Free energy of the spin-½ Heisenberg antiferromagnet on the square–octagon lattice with two types of bond at T = 3

The infinite square–octagon lattice has sites A, B, C and D in each cell (x,y). With a bare letter meaning cell 0, the bonds of type 1 are the translates of A–B, A–C, B–D and C–D; those of type 2 are the translates of A–D(0,−1) and B–C(−1,0). Each site has Pauli matrices σ = (X, Y, Z), and H is the sum of σᵢ·σⱼ over bonds of type 1 and (1/4) σᵢ·σⱼ over bonds of type 2. Bound f = −T ln tr e^(−H/T) per site.

Bounds are rounded outwards (lower ones down, upper ones up). Gaps and their scale Δ come from the printed numbers, and Δ is rounded up.

Cover the lattice with copies of a tile of N sites. The product of their Gibbs states gives Nf ≤ −T ln tr e^(−H_tile/T) + ⟨cut bonds⟩ (Gibbs–Bogoliubov). For a lower bound, put bonds related by H's symmetries in one class, and divide each coupling in the tile by the share of its class that the tiles keep. H is then the mean of that tiling's symmetric images, and as f is concave in H, Nf is at least the scaled tile's free energy.

The tile 1 = A, 2 = B, 3 = C, 4 = D has these levels.
total spin 0: −8, 0
total spin 1: −4, 0 (×2)
total spin 2: 4
The trace is e^(8/3) + 3e^(4/3) + 7 + 5e^(−4/3) ≈ 34.09, and the cut bonds average zero, so f ≤ −2.6467. It lacks a class of bond, and so gives no lower bound.

These are the bounds from the tiles found to keep the most squared coupling, with times that leave out that search.
N | bonds kept | f ≥ | f ≤ | time
4 | 4 of 6 | – | −2.6467 | 0.01 s
8 | 9 of 12 | −2.6990 | −2.6496 | 0.04 s
12 | 14 of 18 | −2.6848 | −2.6506 | 3 s

Now order the sites by y, then x, then letter. Give each a shield, a few earlier sites, and let h be its bonds to earlier sites. By strong subadditivity, f is at least the mean over sites of ⟨h⟩ − T[S(site and shield) − S(shield)]. Each term alone is at least −T ln λmax(R), where R is e^(−h/T) traced over the site.
A has the earlier neighbour D(0,−1), and R = 2.022. Its shield then grows by C(−1,0), D(1,−1), D(−1,0), D(2,−1), D(3,−1).
B has the earlier neighbours A, C(−1,0), and R has eigenvalues 2.257, 2.526 (×3). Its shield then grows by D(1,−1), D(−1,0), D(2,−1), D(−2,0).
C has the earlier neighbour A, and R = 2.434. Its shield then grows by B, D(1,−1), D(2,−1), D(−1,0), D(3,−1).
D has the earlier neighbours C, B, and R has eigenvalues 2.000, 3.214 (×3). Its shield then grows by D(−1,0), D(−2,0), D(1,−1), D(2,−1).
So −(3/4) ln(2.022 × 2.526 × 2.434 × 3.214) gives f ≥ −2.77. The Markov entropy decomposition instead minimizes that mean over density matrices that agree wherever their images under H's symmetries overlap, with shields grown to k sites. Its gap to the best tiling's f ≤ −2.6506 is given relative to Δ = 0.602, the most that the best lower bound lets f lie below −T ln 2.
k | unknown averages | f ≥ | gap/Δ | time
1 | 4 | −2.7503 | 17% | 0.3 s
2 | 5 | −2.6828 | 5.3% | 0.2 s
3 | 26 | −2.6819 | 5.2% | 0.3 s
4 | 94 | −2.6811 | 5.1% | 0.7 s
5 | 340 | −2.6811 | 5.1% | 2 s
6 | 1346 | −2.6811 | 5.1% | 20 s

These are some uncertified averages in the density matrices that attain those bounds, with a dash where none of them holds the sites.
average | k = 1 | k = 2 | k = 6
⟨XX⟩ on A, B | −0.434 | −0.402 | −0.401
⟨XX⟩ on A, D(0,−1) | −0.122 | −0.091 | −0.081
⟨ZZ⟩ on A, C(−1,0) | 0.173 | 0.048 | 0.026
⟨ZZ⟩ on D(0,−1), C(−1,0) | – | −0.355 | −0.002
⟨ZZ⟩ on C, B | 0.333 | 0.181 | 0.180

For comparison, the high-temperature series −T ln 2 − (99/64)T⁻¹ − (129/128)T⁻² + (1281/2048)T⁻³ is no bound. It is set beside the bounds on f here.
T | k = 4 ≥ | tiles ≤ | series
12 | −8.454 | −8.450 | −8.453
6 | −4.444 | −4.435 | −4.442
3 | −2.682 | −2.650 | −2.684
3/2 | −2.167 | −2.085 | −2.334
3/4 | −2.105 | −2.006 | −2.891